Counting the levels of a Jaffe halo

In the continuum in three dimensions, H = −½∇² + V(r) (ħ = 1, unit mass), with V(r) = −50 ln(1 + 1/r). For E = −15, −20 and −33, limit the number N(ℓ) of levels below E with angular momentum ℓ, and the total Σ(2ℓ + 1)N(ℓ).

Limits and their constants are rounded outwards to the digits shown (lower ones down, upper ones up), before being turned into whole counts. The tables' limits and the percentages come from the printed numbers.

In t = ln r, N(ℓ) counts the levels of −d²/dt² − q below −λ², where λ = ℓ + ½ and q = r²(E − V)/0.5. At E = −15, q = 100r² ln(1/r + 1) − 30r², which peaks at r ≈ 1.6 and vanishes at 2.86. As q ≤ 47.54 ≤ 7.5², only ℓ ≤ 6 can count (Hardy). Each nodal interval needs its own share of ∫q₊^p dt, where q₊ = max(q, 0) (Bargmann for p = 1, otherwise Glaser–Martin–Grosse–Thirring):
∫q₊ dt ≈ 75.404, times 1/2, gives N ≤ 37.71/λ
∫q₊² dt ≈ 2467.6, times 3/16, gives N ≤ 462.7/λ³
∫q₊⁴ dt ≈ 3889500, times 945/8192, gives N ≤ 448700/λ⁷
∫√q₊ dt ≈ 16.279, times 2/π, gives N ≤ 10.37, as V is monotonic (Calogero–Cohn)
Solvable wells in t, with y ∝ r^b, give both limits. Morse's c + A(2y − y²) has ⌈(√A − √(λ² − c))/|b| − ½⌉ levels. A negative count means none. Interval arithmetic proves:
(a) Aimed at ℓ = 0, y = (r/1.6)^(5/4) allows q ≥ −0.95 + 48(2y − y²), so N ≥ ⌈5.042 − 4√(λ² + 0.95)/5⌉.
(b) Aimed at ℓ = 0, y = r/1.6 allows q ≤ 48(2y − y²), so N ≤ ⌈6.429 − λ⌉.
The table has the three integral limits that depend on λ, which are to be rounded down, and the lettered ones, which are to be rounded up. Then come the range that all the limits prove, Calogero and Cohn's included, and the true N from a validated node count.
ℓ | p=1 | p=2 | p=4 | (a) | (b) | proved | N
0 | 75.5 | 3710 | 57500000 | 4.16 | 5.93 | 5–6 | 5
1 | 25.2 | 138 | 26300 | 3.61 | 4.93 | 4–5 | 4
2 | 15.1 | 29.7 | 736 | 2.89 | 3.93 | 3–4 | 4
3 | 10.8 | 10.8 | 69.8 | 2.13 | 2.93 | 3 | 3
4 | 8.38 | 5.08 | 12.1 | 1.35 | 1.93 | 2 | 2
5 | 6.86 | 2.79 | 2.95 | 0.57 | 0.93 | 1 | 1
6 | 5.81 | 1.69 | 0.92 | −0.22 | −0.07 | 0 | 0
The total, 87, is bracketed by 5 + 12 + 15 + 21 + 18 + 11 = 82 and 6 + 15 + 20 + 21 + 18 + 11 = 91. For ℓ ≤ 6, Bargmann alone allows 498, and all the integrals 227. Numerically, as λ rises from ½, N drops at λ ≈ 1.10, 2.52, 3.84, 5.09 and 6.30. These have Σλ ≈ 18.85 and Σλ³ ≈ 455.9, which are 50% and 99% of their Lieb–Thirring limits, 37.71 and 462.7.

At E = −20, q = 20r²(5 ln(1/r + 1) − 2), which peaks at r ≈ 1.1 and vanishes at 2.03. As q ≤ 29.87 ≤ 5.5², only ℓ ≤ 4 can count. The integrals are about 46.181, 948.32, 589840 and 12.613, so N ≤ 23.10/λ, 177.9/λ³, 68050/λ⁷ and 8.03.
(a) Aimed at ℓ = 0, y = (r/1.1)^(5/4) allows q ≥ −1.14 + 30(2y − y²), so N ≥ ⌈3.881 − 4√(λ² + 1.14)/5⌉.
(b) Aimed at ℓ = 0, y = r/1.1 allows q ≤ 30(2y − y²), so N ≤ ⌈4.978 − λ⌉.
ℓ | p=1 | p=2 | p=4 | (a) | (b) | proved | N
0 | 46.2 | 1430 | 8720000 | 2.93 | 4.48 | 3–5 | 4
1 | 15.4 | 52.8 | 3990 | 2.40 | 3.48 | 3–4 | 3
2 | 9.24 | 11.4 | 112 | 1.70 | 2.48 | 2–3 | 2
3 | 6.60 | 4.15 | 10.6 | 0.95 | 1.48 | 1–2 | 2
4 | 5.14 | 1.96 | 1.83 | 0.18 | 0.48 | 1 | 1
The total, 46, is bracketed by 3 + 9 + 10 + 7 + 9 = 38 and 5 + 12 + 15 + 14 + 9 = 55.

At E = −33, q = 100r² ln(1/r + 1) − 66r², which peaks at r ≈ 0.61 and vanishes at 1.07. As q ≤ 11.56 ≤ 3.5², only ℓ ≤ 2 can count. The integrals are about 17.1163, 135.56, 12600 and 7.5566, so N ≤ 8.559/λ, 25.42/λ³, 1454/λ⁷ and 4.82.
Pöschl and Teller's c + Ay/(1 + y)² has ⌈(√(A + b²/4) − 2√(λ² − c))/b − ½⌉ levels.
(a) Aimed at ℓ = 0, y = (r/0.61)^(5/4) allows q ≥ −0.71 + 12(2y − y²), so N ≥ ⌈2.271 − 4√(λ² + 0.71)/5⌉.
(b) Aimed at ℓ = 2, y = (r/0.56)³ allows q ≤ 3.3 + 35.2y/(1 + y)², so N ≤ ⌈1.540 − 2√(λ² − 3.3)/3⌉ for λ² > 3.3.
(c) Aimed at ℓ = 0, y = r/0.56 allows q ≤ 12(2y − y²), so N ≤ ⌈2.965 − λ⌉.
ℓ | p=1 | p=2 | p=4 | (a) | (b) | (c) | proved | N
0 | 17.2 | 204 | 187000 | 1.48 | none | 2.47 | 2–3 | 2
1 | 5.71 | 7.54 | 85.1 | 0.89 | none | 1.47 | 1–2 | 1
2 | 3.43 | 1.63 | 2.39 | 0.16 | 0.40 | 0.47 | 1 | 1
The total, 10, is bracketed by 2 + 3 + 5 = 10 and 3 + 6 + 5 = 14.